Confining the equilibrium size of ¹Eu in two electrons on four charges 2/3 (square)

Two electrons move in the continuum around fixed point charges: X(1), X(2), X(3) and X(4) go round a square of side R. In atomic units Ĥ = h₁ + h₂ + 1/r₁₂ + C/R, with h = −∇²/2 − (2/3)/r_X(1) − (2/3)/r_X(2) − (2/3)/r_X(3) − (2/3)/r_X(4). Here C/R is the centres' exact repulsion, so C is 4·(4/9)/1 + 2·(4/9)/1.414 ≈ 2.406. The point group is D4h, with X(1) at (0.71, 0, 0)R, X(2) at (0, 0.71, 0)R, X(3) at (−0.71, 0, 0)R and X(4) at (0, −0.71, 0)R. E(R) is the lowest level in ¹Eu (transforming like x). Where is its minimum, with the shape held fixed?

Bounds are rounded outwards (lower ones down, upper ones up), C is rounded down in the bound for small R, and each chord's constant term comes from its rounded slope. Gaps and percentages come from the printed numbers, and the gaps are rounded up.

At each size, h is replaced by certified lower bounds on its levels, and 1/r₁₂ by the smaller (Q r₁₂ Q)⁻¹ on a set Q of orbital pairs. That is Bazley's lower bound on E, and it also gives a ρ below the next level. A normalized ψ of K correlated Gaussians gives the upper bound λ, with residual r = (Ĥ − λ)ψ. For a shift c that makes Ĥ + c positive, (Ĥ − E)(Ĥ − ρ)/(Ĥ + c) ≥ 0. This weighted form of Temple's inequality puts E within the gap μ(ρ + c)/(ρ − λ) of λ, for a certified μ ≥ ⟨r|(Ĥ + c)⁻¹|r⟩, rounded up far enough to cover the rounding of λ. An uncertified scan with a small basis locates the well and guides the choice of sizes. At R = 3.82, where ρ = −0.345 and c = 1.701:

K | λ | weighted gap
8 | −0.4926 | 0.00909·1.356/0.1476 ≤ 0.0836
16 | −0.4959 | 0.00237·1.356/0.1509 ≤ 0.0213
32 | −0.49685 | 0.000403·1.356/0.15185 ≤ 0.00360
64 | −0.497003 | 5.62×10⁻⁵·1.356/0.152003 ≤ 0.000502
128 | −0.4970234 | 6.26×10⁻⁶·1.356/0.1520234 ≤ 0.0000559
256 | −0.49702554 | 8.27×10⁻⁷·1.356/0.15202554 ≤ 0.00000738

The well's lowest upper bound is U = −0.49702554, at R = 3.82. Other sizes, each with its own c, can do with fewer Gaussians where they lie well above that:

R | Bazley | ρ | K | λ | weighted gap | best lower bound L | seconds
1.2 | −0.0838 | 0.112 | 8 | −0.063 | 0.0146·3.207/0.175 ≤ 0.268 | −0.0838 | 13
2.5 | −0.4757 | −0.294 | 64 | −0.465431 | 5.24×10⁻⁵·1.654/0.171431 ≤ 0.000506 | −0.465937 | 16
3.3 | −0.5009 | −0.341 | 128 | −0.4942202 | 6.54×10⁻⁶·1.42/0.1532202 ≤ 0.0000607 | −0.4942809 | 37
3.6 | −0.5025 | −0.344 | 256 | −0.49661280 | 1.01×10⁻⁶·1.378/0.15261280 ≤ 0.00000912 | −0.49662192 | 120
3.725 | −0.5024 | −0.345 | 256 | −0.49695538 | 7.98×10⁻⁷·1.36/0.15195538 ≤ 0.00000715 | −0.49696253 | 130
3.775 | −0.5024 | −0.344 | 256 | −0.49701078 | 7.55×10⁻⁷·1.369/0.15301078 ≤ 0.00000676 | −0.49701754 | 110
3.82 | −0.5023 | −0.345 | 256 | −0.49702554 | 8.27×10⁻⁷·1.356/0.15202554 ≤ 0.00000738 | −0.49703292 | 110
3.86 | −0.5020 | −0.344 | 256 | −0.49701289 | 1.08×10⁻⁶·1.363/0.15301289 ≤ 0.00000963 | −0.49702252 | 120
3.895 | −0.5021 | −0.345 | 256 | −0.49698339 | 9.51×10⁻⁷·1.348/0.15198339 ≤ 0.00000844 | −0.49699183 | 110
4 | −0.5015 | −0.344 | 256 | −0.49680170 | 8.29×10⁻⁷·1.345/0.15280170 ≤ 0.00000730 | −0.49680900 | 120
4.25 | −0.5001 | −0.342 | 128 | −0.4959235 | 5.72×10⁻⁶·1.342/0.1539235 ≤ 0.0000499 | −0.4959734 | 40
4.8 | −0.4958 | −0.340 | 64 | −0.492744 | 4.99×10⁻⁵·1.329/0.152744 ≤ 0.000435 | −0.493179 | 17
6 | −0.4868 | −0.341 | 64 | −0.484721 | 4.03×10⁻⁵·1.368/0.143721 ≤ 0.000384 | −0.485105 | 22
8.5 | −0.4737 | −0.339 | 16 | −0.47146 | 0.000825·1.468/0.13246 ≤ 0.00915 | −0.4737 | 9.5
13 | −0.4615 | −0.334 | 8 | −0.4592 | 0.00291·1.551/0.1252 ≤ 0.0361 | −0.4615 | 9.5
21 | −0.4548 | −0.315 | 8 | −0.4527 | 0.00281·1.661/0.1377 ≤ 0.0339 | −0.4548 | 15

Scaling lengths by R turns R²Ĥ into a kinetic energy plus R times a fixed potential, so R²E is concave and lies above its chords. Between sizes a and b, R²(E − U) is therefore at least its own chord less |U|(R − a)(b − R). Give each size with L > U the reach w = R√((L − U)/|U|), rounded down. By Cauchy–Schwarz, E stays above U between two sizes whose reaches add up to more than the step between them:

R | L − U | w | w + next w, against the step
1.2 | 0.41322554 | 1.09 | 1.715 > 1.3
2.5 | 0.03108854 | 0.625 | 0.87 > 0.8
3.3 | 0.00274464 | 0.245 | 0.347 > 0.3
3.6 | 0.00040362 | 0.102 | 0.1439 > 0.125
3.725 | 0.00006301 | 0.0419 | 0.057 > 0.05
3.775 | 0.00000800 | 0.0151 | —
3.82 | −0.00000738 | no reach | —
3.86 | 0.00000302 | 0.00951 | 0.04151 > 0.035
3.895 | 0.00003371 | 0.032 | 0.1154 > 0.105
4 | 0.00021654 | 0.0834 | 0.2784 > 0.25
4.25 | 0.00105214 | 0.195 | 0.617 > 0.55
4.8 | 0.00384654 | 0.422 | 1.351 > 1.2
6 | 0.01192054 | 0.929 | 2.769 > 2.5
8.5 | 0.02332554 | 1.84 | 5.31 > 4.5
13 | 0.03552554 | 3.47 | 9.59 > 8
21 | 0.04222554 | 6.12 | —

For small R, uniting the centres and dropping the electrons' repulsion (1s², charge 8/3) gives E ≥ −64/9 + 2.4063/R, which is at least 0.90 up to R = 0.3. Its reach there is 0.502, and 1.592 > 0.9 joins it to R = 1.2. Over R ≤ 21, then, E is lowest between R = 3.775 and 3.86 (±1.1%), which proves a local minimum. The chords there, rounded down to R²E ≥ 7.18606873 − 3.77983558R and 7.31405153 − 3.81333893R, keep E above −0.4970436 and −0.4970417, so that minimum is in [−0.4970436, −0.49702554]. Reaching R = 21 from there costs at least 0.04222554. The minimum is between 0.05258109 and 0.0525992 below separated centres with one 1s electron on a charge 2/3 and one 1s electron on another charge 2/3 (−2/9 − 2/9 = −4/9), a depth known to ±0.017%. Other ways of breaking up, or of changing shape, may lie lower. Bazley's bounds alone first exceed U at R = 2.5 and 4.8, going outwards.